Ground-state conditions that use the Hamiltonian: 6 electrons in 6 orbitals of formaldonitrone with its N–O bond stretched to 2.00 Å

Formaldonitrone (CH₃NO, SMILES C=[NH+][O-]), with its N–O bond stretched from 1.24 to 2.00 Å. Bond lengths in Å: C–N 1.29; N–H6 1.04. We keep 6 electrons in 6 localized RHF/def2-SVP orbitals, and freeze the other 18. Filled in the mean field: 1 = σ(N–H6), 2 = σ(N–O), 3 = π(C–N). Empty: 4 = σ*(N–O), 5 = π*(C–N), 6 = σ*(N–H6).

H = Σ h_pq E_pq + ½ Σ (pq|rs)(E_pq E_rs − δ_qr E_ps), where E_pq = a_p†a_q + b_p†b_q, and a and b annihilate up and down electrons. Our bounds are for this finite model, defined by these rounded integrals, with h_pq = h_qp, (pq|rs) = (qp|rs) = (rs|pq) and all others zero. Repulsion integrals under 8 were replaced by their mean field. All energies are in millihartree.
h11 = −3413, h22 = −3165, h33 = −2757, h44 = −1664, h55 = −2337, h66 = −2373, h12 = −198, h14 = 62, h16 = −480, h24 = −468, h26 = −60, h35 = 582, h46 = −2
(11|11) = 762, (11|22) = 493, (11|33) = 452, (11|44) = 277, (11|55) = 425, (11|66) = 673, (22|22) = 704, (22|33) = 462, (22|44) = 427, (22|55) = 442, (22|66) = 470, (33|33) = 506, (33|44) = 265, (33|55) = 499, (33|66) = 418, (44|44) = 738, (44|55) = 254, (44|66) = 266, (55|55) = 534, (55|66) = 396, (66|66) = 660
(12|12) = 29, (13|13) = 25, (14|14) = 8, (15|15) = 22, (16|16) = 168, (23|23) = 34, (24|24) = 92, (25|25) = 35, (26|26) = 28, (35|35) = 152, (36|36) = 14, (56|56) = 14
(11|12) = 37, (11|14) = −23, (11|16) = 54, (11|24) = 98, (11|26) = 36, (11|35) = −140, (22|12) = 25, (22|16) = 132, (22|24) = 116, (22|35) = −152, (33|14) = −15, (33|16) = 100, (33|24) = 88, (33|35) = −54, (33|46) = −11, (44|14) = 32, (44|16) = 48, (44|24) = −104, (44|35) = −61, (55|14) = −13, (55|16) = 98, (55|24) = 85, (55|46) = −10, (66|12) = 26, (66|14) = −20, (66|16) = 14, (66|24) = 94, (66|26) = 29, (66|35) = −127
(12|14) = 9, (12|16) = 12, (12|24) = 9, (12|26) = 24, (12|35) = −18, (12|46) = 9, (13|15) = −22, (13|23) = 12, (13|25) = −14, (13|36) = 15, (13|56) = −16, (14|24) = −13, (15|23) = −14, (15|25) = 15, (15|36) = −14, (15|56) = 16, (16|24) = 42, (16|35) = −55, (16|46) = −11, (23|25) = −33, (23|34) = 11, (23|45) = −12, (23|56) = −9, (24|35) = −42, (25|34) = −10, (25|36) = −8, (25|45) = 12, (25|56) = 11, (26|35) = −11, (26|46) = 11, (36|56) = −14

We want to raise a lower bound on the energy E of the lowest singlet by using that it is an eigenstate, and not just any state. The variational 2-RDM (two-electron reduced density matrix) lower bound, or bootstrap, is a semidefinite program. Its unknowns are the one- and two-body moments (expectation values), and it minimizes ⟨H⟩ under conditions that the true state meets. The moments that it finds, the minimizer, need not be those of any state. They can be taken real, and averaged over spin rotations and the changes of orbitals' signs that leave H unchanged. They obey the sum rules ⟨N⟩ = 6, ⟨E_pq N⟩ = 6⟨E_pq⟩ and ⟨S²⟩ = 0, with ⟨b_p†a_q S₊⟩ = 0 since S₊ = Σ a_p†b_p annihilates a singlet. The usual conditions are ⟨O†O⟩ ≥ 0 for every O that removes two electrons (the P condition), adds two (Q) or moves one (G), and each splits into a singlet and a triplet block by the spin of O. We first tried the removal, attachment and spin-flip conditions below on top of P, Q and G, with thresholds just under the exact ones, but together they closed under 1% of the gap. So, to give them more to do, we start with Q alone. At each step we try further conditions, going on to larger ones, up to a limit, if none gains much. We shortlist them by their results, and from that list keep the cheapest that gains at least half as much as the best.

For orbital 1, say, α1 = a1†a1, β1 = b1†b1, α1′ = 1 − α1, n1 = E11, m1 = 2 − n1, S1 is its spin, and z1, s1 and d1 project on zero, single and double occupation. A configuration lists the number of electrons in each orbital. The upper bound comes from a trial state, here the lowest singlet eigenvector, at −11314.702. Its main configurations, with their weights rounded down, are 222000 93.3%, 220020 3.8%, 022002 0.76%, 202200 0.51%, 211110 0.44%, 212100 0.29%. Numbers are computed in floating point unless they are called proved. Proved bounds are rounded outwards. Unproved energies and gains can be off by 1 in their last digit, as we round them so that they add up. Working uses the printed numbers, an expectation value given without working uses the unrounded moments, and a 0 may be a small number rounded.

If O takes the state into sectors whose energies are all at least E + Δ, then ⟨O†[H, O]⟩ ≥ Δ⟨O†O⟩. With O a combination of single annihilators (removal) or creators (attachment), this is a matrix condition on the two-body moments, as in the extended Koopmans theorem. For spin flips, O is a combination of the a_p†b_q, and we add the same inequality for O†, which cancels the three-body terms.

We need proved thresholds Δ. The trial state proves E ≤ −11314.701, and P, Q and G prove these bounds on the neighbouring sectors, all rounded outwards.
Removing an electron gives a doublet, at least −10833.244. So removal energies are at least −10833.244 − (−11314.701) ≥ 481.
Adding an electron gives a doublet, at least −11179.413. So attachment energies are at least −11179.413 − (−11314.701) ≥ 135.
Flipping a spin gives a triplet, at least −11163.478. So spin-flip energies are at least −11163.478 − (−11314.701) ≥ 151.

Step 1. Q alone gives −13506.384, which leaves a gap of 2191.682. We show a few of the moments, rounded, in units of 10⁻³. We mostly pick ones that differ a lot from the trial state's, or that a test below depends on.
moment | meaning | trial state | minimizer
d4 | σ*(N–O) doubly occupied | 6 | −1837
d5 | π*(C–N) doubly occupied | 40 | 1000
d6 | σ*(N–H6) doubly occupied | 9 | −1926
n5 | electrons in π*(C–N) | 88 | 2000
n4n6 | electrons in σ*(N–O) times electrons in σ*(N–H6) | 3 | 6403
S4·S6 | spin correlation of σ*(N–O) and σ*(N–H6) | 0 | −2089
E42 | an electron from σ(N–O) to σ*(N–O) | −67 | 634
Against the trial state, the minimizer changes the terms of H that move no electrons by −1853.17. Among the others, it saves most on moving an electron from σ(N–O) to σ*(N–O) (−287.55), then two electrons from σ(N–H6) and σ(N–O) to σ*(N–O) and σ*(N–H6) (−93.93).

The largest Δ at which each condition holds in the trial state is 510 for removal, 186 for attachment and 205 for spin flips, and in the minimizer −148, 599 and 8. That leaves out the eigenvectors of the right-hand side's matrix with eigenvalues under 0.0001.

At each step we search separately for broken removal, attachment and spin-flip inequalities, and reserve up to two numbered tests for them in this step, and up to one in each later step, even if other kinds of test promise more. To find the other numbered tests, we scan thousands of simple inequalities at the minimizer, and pick a few that it breaks, favouring short ones with a large estimated gain.

(1) This tests the energy of flipping a spin in σ*(N–O) and σ*(N–H6), with O = −a4†b4 + a6†b6. We write out the commutator's largest terms, with the moments as plain numbers, and add the others last.
⟨[O†, [H, O]]⟩ = ⟨−(370/3) E42n6 − 112 E61E42 − 85 E42n5 − 98 E61n5 + 104 E42n4 − 48 E61n4 + 132 E61m2 + …⟩ = −(370/3)(−1.739) − 112(−1.2093) − 85(1.2682) − 98(−0.8635) + 104(0.6344) − 48(1.0221) + 132(−0.2609) + 57.64 ≈ 366.86
⟨O†O + OO†⟩ = ⟨n4 + n6 − 2 d4 − 2 d6 − (8/3) S4·S6⟩ = 11.3279
With Δ = 151, ⟨[O†, [H, O]]⟩ − Δ⟨O†O + OO†⟩ = 366.86 − 151(11.3279) ≈ −1343.65, which is impossible. The trial state gives 11.3.

(2) This tests the energy of removing an electron from π*(C–N), with O = b5.
⟨O†[H, O]⟩ = ⟨−534 d5 − 194.5 n5n6 − 127 n4n5 − 93 n5 − 85 E42n5 − 98 E61n5 + 212.25 m2n5 + …⟩ = −534(0.9999) − 194.5(−1.8533) − 127(−1.6815) − 93(1.9997) − 85(1.2682) − 98(−0.8635) + 212.25(0.3023) + 32.07 ≈ −72.84
⟨O†O⟩ = ⟨½ n5⟩ = 0.9999
With Δ = 481, ⟨O†[H, O]⟩ − Δ⟨O†O⟩ = −72.84 − 481(0.9999) ≈ −553.79, which is impossible. The trial state gives 19.38.

(3) X = n6 − 2 n4 takes integer values, so X² ≥ X.
⟨X⟩ = ⟨n6 − 2 n4⟩ = −927 − 2(−841) = 755
⟨X²⟩ = ⟨4 n4 + n6 + 8 d4 + 2 d6 − 4 n4n6⟩ = 4(−841) + (−927) + 8(−1837) + 2(−1926) − 4(6403) = −48451
⟨½X(X − 1)⟩ = ½(−48451) − ½(755) = −24603, which is impossible. The trial state gives 94.

Erdahl's T1 condition is ⟨O†O + OO†⟩ ≥ 0 for any sum O of products of three annihilators. The three-body terms cancel. Three sets in braces give the orbitals for each of O's three factors. We can ask that a few orbitals have a positive reduced density matrix, with only the electron numbers and spins that the other orbitals can complete. Its higher moments are new unknowns, shared with any other condition on those orbitals.
A condition's cost is its number of Lagrange multipliers: one for an equation or inequality, and r(r + 1)/2 for each spin block with r rows, which makes 2034 for P, Q and G. Its least eigenvalue is that of its matrix at the current minimizer, in the moments' units, with a row for each distinct product of operators. Its gain is the rise in the bound when we add it and solve again. A density matrix has a row for each allowed state. Higher moments are chosen to make the least eigenvalue as large as possible, even where kept conditions share them.
To search for good orbitals for a type of condition, we estimate the gains of many choices, solve with up to three of the most promising, and list the best. Other candidates may just take the orbitals of a numbered test. In all we solve with 16 conditions, and list 12. From a long list like this one we also drop some at random, but never the best of all.
condition | cost | least eigenvalue | gain
(2) alone | 1 | – | 457.370
(1) alone | 1 | – | 656.513
(3) alone | 1 | – | 998.635
density matrix of {4,6} | 15 | −1393 | 1571.827
attachment energies ≥ 135 | 21 | – | 0.000
removal energies ≥ 481 | 21 | – | 671.104
T1 on {1,6}{1,6}{3,5,6} | 58 | −1987 | 1310.163
triplet P | 120 | −500 | 1043.706
singlet P | 231 | −1991 | 1962.999
singlet G | 666 | −5982 | 2166.626
triplet G | 666 | −2991 | 1897.642
spin-flip energies ≥ 151 | 666 | – | 1406.953
We keep the density matrix of {4,6}, and the gap falls to 619.855.

Step 2.
moment | meaning | trial state | minimizer
d5 | π*(C–N) doubly occupied | 40 | −67
m2 | holes in σ(N–O) | 23 | 585
n5 | electrons in π*(C–N) | 88 | 736
E42 | an electron from σ(N–O) to σ*(N–O) | −67 | 399
E42n4 | an electron from σ(N–O) to σ*(N–O), times electrons in σ*(N–O) | 7 | 862
With K = n4 + n5 + n6 electrons excited, ⟨K(K − 1)⟩/⟨K⟩ would be 1 for double excitations alone. It is 1.04 in the trial state and 1.26 in the minimizer, whose excitations come in larger bunches.

(4) This tests the energy of flipping a spin in π(C–N) and π*(C–N), with O = a3†b3 + a5†b5.
⟨[O†, [H, O]]⟩ = ⟨−32 E52E45 − (128/3) E51E65 + (280/3) S2·S5 − (64/3) E61n5 + (56/3) E53n6 − (88/3) E52E65 − 40 E51E25 + …⟩ = −32(−1.0881) − (128/3)(0.6941) + (280/3)(−0.2812) − (64/3)(−0.8743) + (56/3)(0.8009) − (88/3)(−0.4842) − 40(−0.3317) + (−28.6) ≈ 11.43
⟨O†O + OO†⟩ = ⟨m3 + n5 − 2 z3 − 2 d5 + (8/3) S3·S5⟩ = 0.9324
With Δ = 151, ⟨[O†, [H, O]]⟩ − Δ⟨O†O + OO†⟩ = 11.43 − 151(0.9324) ≈ −129.36, which is impossible. The trial state gives 4.47.

(5) This tests the amplitude for moving an electron from σ(N–O) to σ*(N–O) with the P operators u = a4b4, v = a2b4 and w = b2a4.
⟨u†u⟩ = ⟨α4β4⟩ = ⟨d4⟩ = 0
⟨v†v⟩ = ⟨α2β4⟩ = ⟨½ n4 − ¼ m2n4 − ⅓ S2·S4⟩ = ½(380) − ¼(741) − ⅓(−66) = 26.75
⟨w†w⟩ = ⟨β2α4⟩ = ⟨½ n4 − ¼ m2n4 − ⅓ S2·S4⟩ = ½(380) − ¼(741) − ⅓(−66) = 26.75
⟨u†v⟩ = ⟨a4†a2β4⟩ = ⟨½ E42n4⟩ = ½(862) = 431
⟨u†w⟩ = ⟨−b4†b2α4⟩ = ⟨−½ E42n4⟩ = −½(862) = −431
⟨v†w⟩ = ⟨−a2†b4†b2a4⟩ = ⟨⅔ S2·S4⟩ = ⅔(−66) = −44
For O = 2u − v + w, ⟨O†O⟩ = 4(0) + 26.75 + 26.75 − 4(431) + 4(−431) − 2(−44) = −3306.5, which is impossible. The trial state gives 12.1.

T2 is like T1, but for products of a creator followed by two annihilators. The stability condition is ⟨[O†, [H, O]]⟩ ≥ 0 for every combination O of the E_pq, which keeps N and S and so can't lower the energy.
We solve with 16 conditions, and list 12.
condition | cost | least eigenvalue | gain
(4) alone | 1 | – | 18.517
density matrix of {2,4} | 15 | −163 | 140.494
removal energies ≥ 481 | 21 | – | 0.298
attachment energies ≥ 135 | 21 | – | 0.374
T1 on {4}{2,3,4}{2,4,5} | 61 | −774 | 255.992
T2 on {5,6}†{4}{2,4,5} | 65 | −862 | 184.888
triplet P | 120 | −321 | 156.466
singlet P | 231 | −713 | 392.822
singlet G | 666 | −1801 | 595.880
spin-flip energies ≥ 151 | 666 | – | 278.862
stability condition | 666 | – | 1.232
triplet G | 666 | −562 | 393.515
The last addition has cut the gain of removal energies ≥ 481 from 671.104 to 0.298. We keep singlet P, and the gap falls to 227.033.

Step 3.
moment | meaning | trial state | minimizer
m2 | holes in σ(N–O) | 23 | 178
n4 | electrons in σ*(N–O) | 22 | 176
E53 | an electron from π(C–N) to π*(C–N) | 23 | 43
E53n6 | an electron from π(C–N) to π*(C–N), times electrons in σ*(N–H6) | 0 | 764
E63E56 | electrons from π(C–N) to σ*(N–H6) and from σ*(N–H6) to π*(C–N) | 0 | −779
⟨K(K − 1)⟩/⟨K⟩ is 3.04, against 1.04 in the trial state.

(6) This tests the energy of adding an electron to π(C–N) and π*(C–N), with O = a3† + a5†.
⟨O†[H, O]⟩ = ⟨−280 E53n6 + 409.5 m3n5 + 185 − 198.5 E53n4 − 637.5 m3 − 125 E53² − 534 d5 + …⟩ = −280(0.7636) + 409.5(0.5213) + 185 − 198.5(−0.8749) − 637.5(0.262) − 125(−0.5625) − 534(0.0982) + (−122.87) ≈ 86.31
⟨O†O⟩ = ⟨1 + ½ m3 − ½ n5 − E53⟩ = 0.9547
With Δ = 135, ⟨O†[H, O]⟩ − Δ⟨O†O⟩ = 86.31 − 135(0.9547) ≈ −42.57, which is impossible. The trial state gives 79.17. Mixing in 42.57/121.74 ≈ 35% of the trial state would repair it, so alone it can close at most that much of the gap.

(7) This tests the amplitude for moving an electron from π(C–N) to π*(C–N) with the P operators u = a3a6, v = a5a6 and w = a3a4.
⟨u†u⟩ = ⟨α3α6⟩ = ⟨½ n6 − ¼ m3n6 + ⅓ S3·S6⟩ = ½(108) − ¼(254) + ⅓(−17) ≈ −15.2, which is already impossible
⟨v†v⟩ = ⟨α5α6⟩ = ⟨¼ n5n6 + ⅓ S5·S6⟩ = ¼(318) + ⅓(22) ≈ 87
⟨w†w⟩ = ⟨α3α4⟩ = ⟨½ n4 − ¼ m3n4 + ⅓ S3·S4⟩ = ½(176) − ¼(102) + ⅓(38) ≈ 75
⟨u†v⟩ = ⟨a5†a3α6⟩ = ⟨⅙ E53n6 − ⅙ E63E56⟩ = ⅙(764) − ⅙(−779) ≈ 257
⟨u†w⟩ = ⟨a6†a4 − a6†a4α3′⟩ = ⟨½ E64 − ⅙ E64m3 − ⅙ E63E34⟩ = ½(−6) − ⅙(−81) − ⅙(−68) ≈ 21.8
⟨v†w⟩ = ⟨a5†a6†a4a3⟩ = ⟨⅙ E53E64 − ⅙ E63E54⟩ = ⅙(280) − ⅙(−285) ≈ 94
For O = 4u − 3v + w, ⟨O†O⟩ = 16(−15.2) + 9(87) + 75 − 24(257) + 8(21.8) − 6(94) ≈ −5943, which is impossible. The trial state gives 171.

We solve with 12 conditions, and list 10.
condition | cost | least eigenvalue | gain
(7) alone | 1 | – | 29.493
(6) alone | 1 | – | 4.172
T1 on {1}{6}{3,5} | 13 | −250 | 38.067
T2 on {3,5}†{1}{6} | 13 | −387 | 36.881
attachment energies ≥ 135 | 21 | – | 6.193
removal energies ≥ 481 | 21 | – | 94.597
triplet P | 120 | −260 | 50.769
singlet G | 666 | −969 | 216.762
triplet G | 666 | −154 | 53.198
spin-flip energies ≥ 151 | 666 | – | 36.162
The last addition has raised the gain of attachment energies ≥ 135 from 0.374 to 6.193. We keep singlet G, and the gap falls to 10.271.

Step 4. The unit is now 10⁻⁴.
moment | meaning | trial state | minimizer
d6 | σ*(N–H6) doubly occupied | 85 | 126
m1n5 | holes in σ(N–H6) times electrons in π*(C–N) | 52 | 443
n5n6 | electrons in π*(C–N) times electrons in σ*(N–H6) | 49 | 421
E61² | a pair from σ(N–H6) to σ*(N–H6) | −1794 | −2165
E51E63 | electrons from σ(N–H6) to π*(C–N) and from π(C–N) to σ*(N–H6) | 113 | 1309
Against the trial state, the minimizer changes the terms of H that move no electrons by +13.10. Among the others, it saves most on moving a pair from σ(N–H6) to σ*(N–H6) (−6.24), then two electrons from σ(N–H6) and π(C–N) to π*(C–N) and σ*(N–H6) (−3.62), then a pair from σ(N–O) to σ*(N–O) (−3.55).
⟨K(K − 1)⟩/⟨K⟩ is 2.15, against 1.04 in the trial state.

(8) This tests the energy of flipping a spin in σ(N–H6), σ(N–O) and π(C–N), with O = 3 a1†b1 + 2 a2†b2 + 3 a3†b3.
⟨[O†, [H, O]]⟩ = ⟨−492 E51E63 − 378 E61E42 + 492 E61E53 + 1320 E61E35 + 298 E42E53 + 714 E53E24 − 246 E52E43 + …⟩ = −492(0.1309) − 378(−0.1115) + 492(0.0842) + 1320(−0.0313) + 298(0.1109) + 714(−0.0407) − 246(0.112) + 21.6 ≈ −24.11
⟨O†O + OO†⟩ = ⟨9 m1 + 4 m2 + 9 m3 − 18 z1 − 8 z2 − 18 z3 + 16 S1·S2 + 24 S1·S3 + 16 S2·S3⟩ = −0.0253
With Δ = 151, ⟨[O†, [H, O]]⟩ − Δ⟨O†O + OO†⟩ = −24.11 − 151(−0.0253) ≈ −20.29, which is impossible. The trial state gives 50.71. So alone it can close at most 20.29/71 ≈ 29% of the gap.

(9) The spin of σ(N–H6) can couple to σ*(N–H6) only while that holds one electron, and S1·S6 is −¾ in a singlet and ¼ in a triplet. So S1·S6 ≥ −¾ s6.
⟨¾ s6 + S1·S6⟩ = ¾(5) + (−42) ≈ −38, which is impossible. The trial state gives 11.2.

We solve with 10 conditions, and list 9.
condition | cost | least eigenvalue | gain
(8) alone | 1 | – | 0.126
density matrix of {1,6} | 15 | −6.5 | 0.840
T1 on {2}{6}{1,2,4} | 18 | −49 | 1.057
removal energies ≥ 481 | 21 | – | 0.000
attachment energies ≥ 135 | 21 | – | 0.000
T2 on {3,6}†{6}{1,5} | 46 | −60 | 2.628
triplet P | 120 | −13 | 0.650
spin-flip energies ≥ 151 | 666 | – | 0.207
triplet G | 666 | −261 | 4.519
We keep T2 on {3,6}†{6}{1,5}, and the gap falls to 7.643.

Step 5.
moment | meaning | trial state | minimizer
d5 | π*(C–N) doubly occupied | 399 | 431
m2m3 | holes in σ(N–O) times holes in π(C–N) | 64 | 358
n5n6 | electrons in π*(C–N) times electrons in σ*(N–H6) | 49 | 347
S2·S5 | spin correlation of σ(N–O) and π*(C–N) | 10 | 39
E42² | a pair from σ(N–O) to σ*(N–O) | −1450 | −1868
⟨K(K − 1)⟩/⟨K⟩ is 1.95, against 1.04 in the trial state.

(10) W = S5·S6 − 3 S2·S5 vanishes unless π*(C–N) has an unpaired electron. If only orbital 6 has one too, W ≥ −¾, and if only 2 has, W ≥ −¾. If both have, W is −½ in the quartet and ½ ± ½√13 in the doublets. So, rounding down, W ≥ −(11/8) s5.
⟨(11/8) s5 + S5·S6 − 3 S2·S5⟩ = (11/8)(12) + (−24) − 3(39) = −124.5, which is impossible. The trial state gives 63. So alone it can close at most 124.5/187.5 ≈ 66% of the gap.

Braces limit O to some orbitals. Doublet or quartet limits O to that spin.
We solve with 27 conditions, and list 12.
condition | cost | least eigenvalue | gain
(10) alone | 1 | – | 0.323
removal energies ≥ 481 | 21 | – | 0.000
attachment energies ≥ 135 | 21 | – | 0.000
T1 on {2,4,5} | 37 | −43 | 0.597
density matrix of {2,3,5} | 105 | −5.3 | 1.256
triplet P | 120 | −12 | 0.218
T2 on {2,3,5}†{4}{2,4,5} | 141 | −52 | 1.116
T1 on {2,3,4,5} | 220 | −112 | 2.307
quartet T2 on {1,2,4,5}†{2,4,5}{3,4,5} | 300 | −64 | 1.945
T1 on {2,3}{3,4,5}{1,2,3,5} | 423 | −113 | 2.814
spin-flip energies ≥ 151 | 666 | – | 0.000
triplet G | 666 | −174 | 2.214
We keep T1 on {2,3,4,5}, and the gap falls to 5.336.

How much does the threshold matter? The least spin-flip energy, from the sectors' lowest eigenvalues, is 204.9. We impose the spin-flip condition with several thresholds, valid or not.
Δ | bound at the start | with our other additions
101 | −12263.404 | −11320.038
151 | −12099.431 | −11320.038
210 | −11820.443 | −11319.716
235 | −11710.338 | −11251.984
305 | over 100 above the trial state | over 100 above the trial state
From Δ = 235 on, a result lies above the trial state's −11314.702. So a threshold that is only guessed can give a false bound.

T2′ extends T2 by letting each of its two squares add its own single annihilators, on any of the same orbitals, to O.
Our five additions cost 1178. Leaving out each addition in turn would lose 0.030, 10.838, 104.250, 2.676 and 2.307. For comparison, P, Q and G leave 5.715 alone, or 0.168 with all of T2′.

For the conditions that we kept, the Lagrange multipliers write H as a constant plus terms with nonnegative expectation values (a sum-of-squares certificate, too long to print). Rounding them and the trial state, checking in exact arithmetic and rounding the result outwards proves −11320.038 ≤ E ≤ −11314.701.
Evaluating the certificate in the trial state shows where the remaining gap is, rounded so as to add up: 1.370 in Q, 0.126 in the density matrix of {4,6}, 0.586 in singlet P, 2.133 in singlet G, 0.608 in T2 on {3,6}†{6}{1,5} and 0.513 in T1 on {2,3,4,5}.